Closed-walk bounds for the Γ-matrix Kitaev model on the columnar dimer cubic lattice, K = (1, 2, 3)

Eight-level systems, each with seven anticommuting Hermitian matrices Γ that square to 1, sit on the infinite columnar dimer cubic lattice. Its 3D cell has two sites (A1, A2), and A2(−1,0,0) is A2 shifted by (−1,0,0) cells. Each cell's six bonds form three symmetry classes:
class 1, K₁ = 1: A1–A2 (making dimers)
class 2, K₂ = 2: A1–A2(−1,0,0) (making dimers)
class 3, K₃ = 3: A1–A1(0,1,0), A1–A1(0,0,1), A2–A2(0,1,0), A2–A2(0,0,1) (making sheets)
A site uses a different Γ for each of its bonds in H = Σ K ΓᵢΓⱼ. Bound the ground-state energy per site, e, without assuming a flux sector.

Bounds are rounded outwards (lower ones down, upper ones up), and any percentage after “over” down. Gaps come from the printed bounds.

Kitaev's mapping turns H into free Majorana fermions with conserved bond signs uᵢⱼ = −uⱼᵢ = ±1. For the best signs, e = −⟨|ε|⟩/2, averaged over the eigenvalues ε of Mᵢⱼ = iKuᵢⱼ. Row sums show |ε| ≤ 15. The moments μₙ = ⟨εⁿ⟩ count closed walks, and odd loops cancel against their reverses. Let w₁, w₂, w₃ be the mean product of iu around these loops, from −1 (π flux) to 1:
w₁: A1–A1(0,1,0)–A1(0,1,1)–A1(0,0,1), two squares a cell
w₂: A1–A1(0,1,0)–A2(−1,1,0)–A2(−1,0,0), two squares a cell
w₃: A1–A2–A2(0,1,0)–A1(0,1,0), two squares a cell
With ΣK² = 41 at A1,
  μ₂ = 41
  μ₄ = 3021 + 648w₁ + 288w₂ + 72w₃
  μ₆ = 266681 + 124416w₁ + 59616w₂ + 15552w₃ + 62100v
where −1 ≤ v ≤ 1 averages the 44 further loops a cell that 6 steps can trace.

Cauchy–Schwarz gives e ≥ −√μ₂/2 ≥ −3.2016. An even polynomial that touches t = |ε| from above at 6 and 10 uses more:
  1137600 + 60976t² − 332t⁴ + t⁶ − 491520t = (t − 6)²(t − 10)²(316 + 32t + t²) ≥ 0.
Averaging gives 491520⟨|ε|⟩ ≤ 2901325 − 90720w₁ − 36000w₂ − 8352w₃ + 62100v, which is at most 3098497, at w₁ = −1, w₂ = −1, w₃ = −1 and v = 1. So e ≥ −3098497/983040 > −3.1520.

For a trial sector, take u = 1 along each bond as listed, but −1 on A1–A2(−1,0,0), A1–A1(0,1,0), A1–A1(0,0,1), A1(0,0,1)–A2(−1,0,1), A2(0,0,1)–A2(0,1,1) and A2(0,0,1)–A2(0,0,2), repeated by (1,0,0), (0,1,0) and (0,0,2). Then w₁ = −1, w₂ = −1 and w₃ = −1, and this sector has μ₄ = 2013 and μ₆ = 109757. Hölder's inequality gives e ≤ −√(μ₂³/μ₄)/2 ≤ −2.9256, and polynomials under |ε| of degree 8 and 32 give −3.0662 and −3.1046. An uncertified band sum is −3.1049.

Any even polynomial above |ε| on [0, 15] bounds e from below once every loop is given its worst flux. A linear program picks one of each degree, and Sturm's theorem checks it. The last two columns describe the uncertified optimum, and like the gap they use the loop relations.
degree | loop types | e ≥ | with loop relations | relative gap to −3.1046 | touches at t | w₁, w₂, w₃
2 | 0 | −3.2016 | −3.2016 | 3.1% | 6.4 | –
4 | 3 | −3.1728 | −3.1728 | 2.2% | 6.3, 15.0 | −1, −1, −1
6 | 13 | −3.1519 | −3.1172 | 0.41% | 4.9, 7.8 | −0.99, −0.99, −0.99
8 | 64 | −3.1519 | −3.1151 | 0.34% | 4.7, 7.6, 15.0 | −1, −1, −1
The 1388 loop relations at degree 8 are among the linear inequalities that follow when two loops' signs fix that of a third.

The best lower bound is the table's entry for degree 8 with loop relations, from a separate polynomial that isn't printed. So −3.1151 ≤ e ≤ −3.1046. At degree 8 with the loop relations, w₁ ≥ −0.89 would force e ≥ −3.1039, so over 94% of those squares have π flux; and w₂ ≥ −0.81 would force e ≥ −3.1040, so over 90% of those squares have π flux; and w₃ ≥ −0.25 would force e ≥ −3.1044, so over 62% of those squares have π flux.